Local energies for a lattice exciton on a ring of eight sites

The bonds ⟨ij⟩ are 1–2, 1–8, 2–3, 3–4, 4–5, 5–6, 6–7, 7–8. An electron hops with amplitude −t and a hole with −t′. They have energy U on the same site and V on bonded sites. Enclose the lowest eigenvalue E₀ for
  (a) t = 2; t′ = 2; U = −6; V = −1
  (b) t = 2; t′ = 1; U = −4; V = −1
  (c) t = 1; t′ = 2; U = −12; V = −1

Bounds are rounded outwards (lower ones down, upper ones up). Percentages come from the rounded numbers as printed.

(a) Let ψ depend on the particles' sites, in the order named. No off-diagonal element is positive, so by Perron–Frobenius some ground state is nonnegative and has every symmetry. Up to the site permutations (1 2 3 4 5 6 7 8) and (1 3)(4 8)(5 7), the amplitudes (with their weights) are ψ₁ on [1,1] (8), ψ₂ on [1,2] (16), ψ₃ on [1,3] (16), ψ₄ on [1,4] (16), ψ₅ on [1,5] (8). The weight w counts the configurations that share an amplitude. H is symmetric for the squared norm Σ wψ², and ⟨H⟩ = Σ wψ(Hψ)/Σ wψ². On the amplitudes, H acts as
  (Hψ)₁ = −6ψ₁ − 8ψ₂
  (Hψ)₂ = −4ψ₁ − ψ₂ − 4ψ₃
  (Hψ)₃ = −4ψ₂ − 4ψ₄
  (Hψ)₄ = −4ψ₃ − 4ψ₅
  (Hψ)₅ = −8ψ₄
The row sums are −14, −9, −8, −8, −8, so E₀ ≥ −14 (Gershgorin).

For any positive ψ, the lowest level is a weighted average of the entry-by-entry ratios Hψ/ψ, as the overlap of ψ with that nonnegative ground state shows. So the least ratio is a lower bound (Barta), while ⟨H⟩ is an upper bound. ψ = (5, 3, 2, 2, 2) gives Hψ = (−54, −31, −20, −16, −16), with ratios of about −10.8, −10.33, −10, −8, −8. The least gives E₀ ≥ −54/5 = −10.8, and ⟨H⟩ = (−2160 − 1488 − 640 − 512 − 256)/(200 + 144 + 64 + 64 + 32) = −632/63 ≤ −10.0317.

ψ = (20, 11, 6, 4, 4) gives Hψ = (−208, −115, −60, −40, −32), with ratios of about −10.4, −10.45, −10, −10, −8. The least gives E₀ ≥ −115/11 ≥ −10.4546, and ⟨H⟩ = (−33280 − 20240 − 5760 − 2560 − 1024)/(3200 + 1936 + 576 + 256 + 128) = −3929/381 ≤ −10.3123.

ψ = (44, 24, 12, 7, 6) gives Hψ = (−456, −248, −124, −72, −56), with ratios of about −10.36, −10.33, −10.33, −10.29, −9.33. The least gives E₀ ≥ −114/11 ≥ −10.3637, and ⟨H⟩ = (−160512 − 95232 − 23808 − 8064 − 2688)/(15488 + 9216 + 2304 + 784 + 288) = −672/65 ≤ −10.3384.

Hence −10.3637 ≤ E₀ ≤ −10.3384, a gap of 0.58% of the trial energy's depth below the best unsymmetrized configuration (at −6). Numerically (uncertified) E₀ ≈ −10.3403, so the lower bound has 92% of the slack.

(b) Now
  (Hψ)₁ = −4ψ₁ − 6ψ₂
  (Hψ)₂ = −3ψ₁ − ψ₂ − 3ψ₃
  (Hψ)₃ = −3ψ₂ − 3ψ₄
  (Hψ)₄ = −3ψ₃ − 3ψ₅
  (Hψ)₅ = −6ψ₄
The row sums are −10, −7, −6, −6, −6, so E₀ ≥ −10.

ψ = (5, 3, 2, 2, 2) gives Hψ = (−38, −24, −15, −12, −12), with ratios −7.6, −8, −7.5, −6, −6. The least gives E₀ ≥ −8, and ⟨H⟩ = (−1520 − 1152 − 480 − 384 − 192)/(200 + 144 + 64 + 64 + 32) = −466/63 ≤ −7.3968.

ψ = (18, 11, 6, 4, 4) gives Hψ = (−138, −83, −45, −30, −24), with ratios of about −7.67, −7.55, −7.5, −7.5, −6. The least gives E₀ ≥ −23/3 ≥ −7.6667, and ⟨H⟩ = (−19872 − 14608 − 4320 − 1920 − 768)/(2592 + 1936 + 576 + 256 + 128) = −2593/343 ≤ −7.5597.

ψ = (87, 52, 27, 16, 13) gives Hψ = (−660, −394, −204, −120, −96), with ratios of about −7.59, −7.58, −7.56, −7.5, −7.38. The least gives E₀ ≥ −220/29 ≥ −7.5863, and ⟨H⟩ = (−459360 − 327808 − 88128 − 30720 − 9984)/(60552 + 43264 + 11664 + 4096 + 1352) ≤ −7.5747.

Hence −7.5863 ≤ E₀ ≤ −7.5747, a gap of 0.32% of the trial energy's depth below the best unsymmetrized configuration (at −4). Numerically E₀ ≈ −7.5750, so the lower bound has 97% of the slack.

(c) Now
  (Hψ)₁ = −12ψ₁ − 6ψ₂
  (Hψ)₂ = −3ψ₁ − ψ₂ − 3ψ₃
  (Hψ)₃ = −3ψ₂ − 3ψ₄
  (Hψ)₄ = −3ψ₃ − 3ψ₅
  (Hψ)₅ = −6ψ₄
The row sums are −18, −7, −6, −6, −6, so E₀ ≥ −18.

ψ = (3, 1, 1, 1, 1) gives Hψ = (−42, −13, −6, −6, −6), with ratios −14, −13, −6, −6, −6. The least gives E₀ ≥ −14, and ⟨H⟩ = (−1008 − 208 − 96 − 96 − 48)/(72 + 16 + 16 + 16 + 8) = −91/8 = −11.375.

ψ = (19, 5, 2, 1, 1) gives Hψ = (−258, −68, −18, −9, −6), with ratios of about −13.58, −13.6, −9, −9, −6. The least gives E₀ ≥ −68/5 = −13.6, and ⟨H⟩ = (−39216 − 5440 − 576 − 144 − 48)/(2888 + 400 + 64 + 16 + 8) = −2839/211 ≤ −13.4549.

ψ = (47, 12, 3, 1, 1) gives Hψ = (−636, −162, −39, −12, −6), with ratios of about −13.53, −13.5, −13, −12, −6. The least gives E₀ ≥ −636/47 ≥ −13.5320, and ⟨H⟩ = (−239136 − 31104 − 1872 − 192 − 48)/(17672 + 2304 + 144 + 16 + 8) ≤ −13.5202.

Hence −13.5320 ≤ E₀ ≤ −13.5202, a gap of 0.78% of the trial energy's depth below the best unsymmetrized configuration (at −12). Numerically E₀ ≈ −13.5230, so the lower bound has 76% of the slack.